A moment bootstrap for the Hubbard model on the kagome lattice at n = 5/6

Spin-½ electrons move on an infinite two-dimensional lattice with sites A, B and C in each cell. Each cell's bonds, with the far end's cell offset in brackets, are A–B, A–C, B–C, B–A(1,0), C–A(0,1), B–C(1,−1). Each site has four bonds.

  H = −Σ_bonds t T_ij + Σ_sites U d_i,

with T_ij = Σ_σ (c†_iσ c_jσ + h.c.), n_i = n_i↑ + n_i↓ and d_i = n_i↑ n_i↓. Here t = 1 and U = 1. There are n = 5/6 electrons per site, or 5/2 per cell, and e is the ground-state energy per site. Which families of operators raise the lower bound on e most?

Bounds on e are rounded outwards (lower ones down, upper ones up). Gaps and percentages come from the rounded bounds.

For any operators O_a, the matrix ⟨O_a† O_b⟩ is positive semidefinite. The expectation values (moments) of a ground state averaged over the symmetries of H obey this. So the least energy of all symmetric moments that do, and that have the given density, is a lower bound, which a sum of squares certifies. Sites are named by position, so B10 is site B of cell (1,0). The equation of motion
  [c↑(A11), H] = −[c↑(B01) + c↑(C10) + c↑(B11) + c↑(C11)] + n↓(A11) c↑(A11)
suggests which O to try.

Positive density matrices on single bonds, kept throughout, give e ≥ −3.17188. At that optimum the amplitudes g = ⟨c†_i↑ c_j↑⟩ around a site have Σg² = 4 × 0.416² ≈ 0.692, above Pauli's limit ⟨n↑⟩(1 − ⟨n↑⟩) = 0.417 × 0.583 ≈ 0.243. Operators are taken from windows: those of radius 0 to 2, counted in bonds, around the sites A00 B00 hold 2, 7 and 17 sites. Taking as O every c_i and c†_i in the largest window gives −1.79635. That optimum has Σg² = 4 × 0.2266² ≈ 0.205. The site is empty, spin up, spin down or doubly occupied with probabilities 0.183, 0.4005, 0.4005 and 0.016, for which Cauchy–Schwarz allows 0.4005(√0.183 + √0.016)² ≈ 0.123, so no state has these moments. Adding b_iσ = (2n_i,−σ − 1)c_iσ gives −1.66245. With windows of radius 0, 1 and 2 this bound is −3.17188, −1.77016 and −1.66245.

Upper bounds come from trial states. Uncorrelated sites, filled at random so as to minimize just the on-site terms, have energy 0. A Hartree–Fock state with no appreciable local spins and about equal densities on all sites gives e ≤ −1.58967. Separate strips holding 8/9 of the bonds, in matrix-product states of bond dimension 50, give e ≤ −1.42940. A gap is the distance from a lower bound to −1.58967, relative to the energy 1.58967 gained over the uncorrelated sites.

Each round now tries every remaining family and keeps the best. One-site operators fill the window of radius 2, and the others that of radius 1, which has 9 bonds. Here a pair i, j is a bond; l is two bonds from i; ñ_i = n_i − 1; S is the spin. Adjoints and all spin components are included. The 3-site ρ is the density matrix of the sites A00 B00 C00, A01 B01 C10 and A00 B00 A10. A ground state also has ⟨[H, O]⟩ = 0, which is tried for number-conserving O of low degree whose equation needs no new moments. Each entry is the rise of the rounded lower bound, in percent of the distance 0.07278 from −1.66245 to the upper bound, and 0 stands for anything under 0.05.
family | new moments at first | round 1 | round 2 | round 3 | round 4 | round 5 | round 6
{n_i, n_i², S_i, c†_i c_j} | 149 | 0 | 0 | 0.1 | 0.3 | 0.2 | 0
{c_i c_i, c_i c_j} | 53 | 0 | 0 | 0 | 0 | 0 | 0
ñ_i c_j | 105 | 0.1 | 0.2 | 0.4 | 0.4 | 1.4 | kept
S_i c_j | 132 | 2.7 | kept | kept | kept | kept | kept
c†_i c_j c_j | 106 | 0 | 0.2 | 0.3 | 0.4 | 0.5 | 1.6
S_i S_j | 29 | 0 | 0 | 0 | 0 | 0 | 0
{c†_i b_j, b†_i b_j} | 265 | 0 | 0 | 0 | 0 | 0 | 0
ñ_i b_j | 105 | 0.2 | 0 | 0.1 | 0.2 | 0.3 | 0.3
ñ_i c_l | 146 | 0 | 0.3 | 0.6 | 0.7 | kept | kept
S_i c_l | 175 | 0.9 | 2.2 | kept | kept | kept | kept
S_i S_l | 35 | 0 | 0 | 0 | 0 | 0 | 0
3-site ρ | 114 | 0 | 0.1 | 0.3 | 0.4 | 0.2 | 0
⟨[H, O]⟩ = 0 | 0 | 1.1 | 1.2 | 1.0 | kept | kept | kept
Once S_i c_j is in, the gain from S_i c_l grows from 0.9% to 2.2%. Once ñ_i c_j is in, the gain from c†_i c_j c_j grows from 0.5% to 1.6%.

In the ladder each row adds to those above it. The last columns are some uncertified means at one optimum. Sums and limits use their unrounded values.
added | moments | largest matrix | seconds for this solve alone | lower bound | gap | d_i | T_ij | S_i·S_j | Σg² | its Cauchy–Schwarz limit
bonds only | 10 | 4 | <0.1 | −3.17188 | 99.5% | 0.156 | 1.664 | −0.266 | 0.692 | 0.242
c_i | 23 | 17 | <0.1 | −1.79635 | 13% | 0.016 | 0.906 | −0.476 | 0.205 | 0.123
b_i | 53 | 34 | <0.1 | −1.66245 | 4.6% | 0.134 | 0.898 | −0.207 | 0.202 | 0.236
S_i c_j | 185 | 52 | 0.2 | −1.66049 | 4.5% | 0.138 | 0.899 | −0.096 | 0.202 | 0.238
S_i c_l | 406 | 68 | 0.4 | −1.65888 | 4.4% | 0.140 | 0.899 | −0.095 | 0.202 | 0.238
⟨[H, O]⟩ = 0 | 406 | 68 | 0.4 | −1.65812 | 4.3% | 0.140 | 0.899 | −0.095 | 0.202 | 0.238
ñ_i c_l | 642 | 84 | 0.8 | −1.65760 | 4.3% | 0.140 | 0.899 | −0.094 | 0.202 | 0.238
ñ_i c_j | 815 | 102 | 1 | −1.65655 | 4.2% | 0.142 | 0.899 | −0.092 | 0.202 | 0.239
c†_i c_j c_j | 1092 | 120 | 2 | −1.65542 | 4.1% | 0.145 | 0.900 | −0.091 | 0.202 | 0.239
all the others at once | 2346 | 138 | 11 | −1.65534 | 4.1% | 0.145 | 0.900 | −0.091 | 0.203 | 0.240
A spin with four neighbours has Σ_j S_i·S_j ≥ −1.5. In the row 'c_i', a site holds a spin with probability 0.801, which allows −1.202, yet the sum is −1.903. The later rows respect this to 0.01.

From the bound −1.65542 after round 6, leaving out c_i costs 0.11523; b_i costs 0.02729; S_i c_j costs 0.00341; ñ_i c_j costs 0.00182; ⟨[H, O]⟩ = 0 costs 0.00145; c†_i c_j c_j costs 0.00113; S_i c_l costs 0.00108; ñ_i c_l costs 0.00075.

The gap 0.06567 of the best bound splits among the terms of H by the difference of their uncertified means:
term | coefficient per site | mean in the bound | in the best trial state | part of the gap
d_i | 1 | 0.1448 | 0.1736 | 0.029
T_ij | −2 | 0.9000 | 0.8816 | 0.037

Result: −1.65534 ≤ e ≤ −1.58967, a gap of 4.1%.